Levels of a spiked oscillator, bounded by its classical partition function

In the continuum in three dimensions, H = −∇² + V(r) (ħ = 1, mass ½), with V(r) = r² + 0.1/r^(3/2). Bound the lowest level E for ℓ = 0, 1, 2, 3, 4, 8 and 10, from integrals of the Boltzmann factor e^(−tV). Errors, in brackets, are relative to the kinetic energy.

Bounds are rounded outwards (lower ones down, upper ones up). Errors come from the printed numbers, unless stated otherwise.

Dividing out r^ℓ makes each of these levels a ground state in D = 3 + 2ℓ dimensions. There the classical partition function is Z = cJ/t^(D/2), with J = ∫r^(D−1) e^(−tV) dr and c = 2^(1−D)/Γ(D/2). Golden–Thompson gives e^(−tE) ≤ Z for every t (Symanzik's bound). One can instead bound the kinetic energy by the density's entropy (log-Sobolev), and then use Gibbs' variational principle. That raises the bound to E ≥ (D ln(e/2) − ln Z)/t, which is exact for an oscillator. For comparison, Hardy's inequality gives E ≥ min[V + 0.25(D − 2)²/r²]. From above, ψ = e^(−tV/2) has the energy ⟨V⟩ + 0.25t²⟨V′²⟩, where V′ = 2r − 0.15/r^(5/2). Integrals are enclosed in interval arithmetic, and errors are measured from the middle of a validated node count's interval.

For ℓ = 0, D = 3, c = 1/(2√π) and 3.1350 < E < 3.1351, with a kinetic energy near 1.45.
- Hardy's inequality gives the minimum of V + 0.25/r², at r ≈ 0.75, so E ≥ 1.16 (136%).
- Symanzik, at t = 1.4: J ≈ 0.2162 and ln Z ≈ −3.302, so E ≥ 2.35 (54%).
- Log-Sobolev, at t = 1.03: J ≈ 0.37218, so tE is at least about 0.9206 + 2.2982, and E ≥ 3.125 (0.69%). Numerically, Gibbs' step causes 88% of the unrounded error.
- The trial state, at t = 0.93: ⟨V⟩ ≈ 1.807 and ⟨V′²⟩ ≈ 6.7654, so E ≤ 3.27 (9.3%).

The log-Sobolev bound in the other sectors:
ℓ | c | t | J | ln Z | lower
1 | 1/(12√π) | 1.01 | 0.6050612 | −3.584573 | 5.06815 (0.025%)
2 | 1/(120√π) | 1.005 | 1.555628 | −4.935434 | 7.04816 (0.0033%)
3 | 1/(1680√π) | 1.003 | 5.5235507 | −6.3033729 | 9.037934 (0.00083%)
4 | 1/(30240√π) | 1.002 | 25.076976 | −7.6783247 | 11.031642 (0.00029%)
8 | 1/(17643225600√π) | 1.0008 | 58029.6765 | −13.20486981 | 19.0198574 (0.000019%)
10 | 1/(28158588057600√π) | 1.0006 | 5809211.356 | −15.973180999 | 23.01698565 (7.8×10⁻⁶%)

The other two lower bounds, the trial state's upper bound, and the true level with its uncertified kinetic energy:
ℓ | Hardy | Symanzik | trial state | E between | ⟨T⟩
1 | 3.07 (81%) | 3.76 (53%) | 5.0760 (0.29%) | 5.068760 and 5.068761 | 2.47
2 | 5.05 (57%) | 5.20 (53%) | 7.04913 (0.025%) | 7.048276 and 7.048277 | 3.48
3 | 7.03 (45%) | 6.66 (53%) | 9.03818 (0.0047%) | 9.0379711 and 9.0379712 | 4.49
4 | 9.03 (36%) | 8.13 (53%) | 11.031733 (0.0014%) | 11.0316579 and 11.0316580 | 5.49
8 | 17.02 (21%) | 13.99 (53%) | 19.0198658 (0.000069%) | 19.01985922 and 19.01985923 | 9.49
10 | 21.0 (18%) | 16.9 (53%) | 23.0169896 (0.000027%) | 23.0169865 and 23.0169866 | 11.5

Hardy beats Symanzik for ℓ = 3, 4, 8 and 10, but never beats log-Sobolev here.